The vorticity at which a superconducting disc nucleates in a non-uniform field

The linearized Ginzburg–Landau operator H = (−i∇ − A)² acts on the continuum disc r < 1, with ∂ψ/∂r = 0 at r = 1. The field is B = 2 + 4r², so A_φ = r + r³. Which angular factor e^(imφ) has the lowest level E, and what is E?

Bounds are rounded outwards (lower ones down, upper ones up). Gaps come from the printed numbers.

The enclosed flux is Φ = r² + r⁴ quanta, and sector m has the potential (m − Φ)²/r². Since 0 ≤ Φ ≤ 2, any m < 0 or m > 2 has a higher potential everywhere than the nearer of those two, and can't be lowest. Put x = r² and write the radial function as r^|m| f(x). For f > 0 obeying the boundary conditions, a sector's lowest level lies within the range of Hf/f (Barta). When its numerator and denominator are expanded in x^j(1 − x)^(n − j), with n the larger degree, Hf/f is a weighted mean of the ratios of their coefficients. Numerical solutions suggest separating the sectors at 1.7.

m = 0: Hf = −4x f″ − 4f′ + (x + 2x² + x³)f, with f′(1) = 0.
  f = 10 − 3x + x³, f′ = −3 + 3x²,
  Hf/f = (12 + 10x − 19x² + 4x³ − 2x⁴ + 2x⁵ + x⁶)/(10 − 3x + x³).
The ratios are 12/10 ≈ 1.20, 82/57 ≈ 1.44, 211/135 ≈ 1.56, 268/171 ≈ 1.57, 176/123 ≈ 1.43, 56/48 ≈ 1.17, 8/8 ≈ 1.00, all below 1.7.

m = 1: Hf = −4x f″ − 8f′ − (2 + x − 2x² − x³)f, with f′(1) = −½f(1).
  f = 7 − 4x + x², f′ = −4 + 2x,
  Hf/f = (18 − 23x + 16x² − 2x³ − 2x⁴ + x⁵)/(7 − 4x + x²).
The ratios are 18/7 ≈ 2.57, 67/31 ≈ 2.16, 104/55 ≈ 1.89, 88/49 ≈ 1.80, 40/22 ≈ 1.82, 8/4 ≈ 2.00, all above 1.7.

m = 2: Hf = −4x f″ − 12f′ − (4 + 3x − 2x² − x³)f, with f′(1) = −f(1).
  f = 2 − x, f′ = −1,
  Hf/f = (4 − 2x + 7x² − x⁴)/(2 − x).
The ratios are 4/2 ≈ 2.00, 14/7 ≈ 2.00, 25/9 ≈ 2.78, 24/5 ≈ 4.80, 8/1 ≈ 8.00, all above 1.7.

So the ground state has m = 0. Polynomials fitted to flatten Hf/f about the numerical energies, checked exactly, for it and for m = 1, which lies about 0.630 higher:
degree | E ≥ | E ≤ | m = 1 level ≥ | ≤ | E's gap/splitting | seconds
3 | 1.310 | 1.382 | 1.950 | 2.000 | 0.11 | 0.01
4 | 1.339 | 1.352 | 1.9745 | 1.9768 | 0.021 | 0.01
6 | 1.34506 | 1.34520 | 1.9756239 | 1.9756310 | 2.2e-4 | 0.01
8 | 1.3451268 | 1.3451280 | 1.97562716 | 1.97562754 | 1.9e-6 | 0.02

The candidate sectors' lowest levels are about 1.34512741 (m = 0), 1.97562735 (m = 1) and 4.705 (m = 2). The commutator bound H ≥ B would claim 2, which is false here: it omits a boundary term.

The lowest sector as B is scaled:
factor | m | lower | upper
0.3 | 0 | 0.1269 | 0.1270
0.55 | 0 | 0.4220 | 0.4221
0.85 | 0 | 0.9862 | 0.9863
1 | 0 | 1.3451 | 1.3452
1.1 | 0 | 1.6093 | 1.6094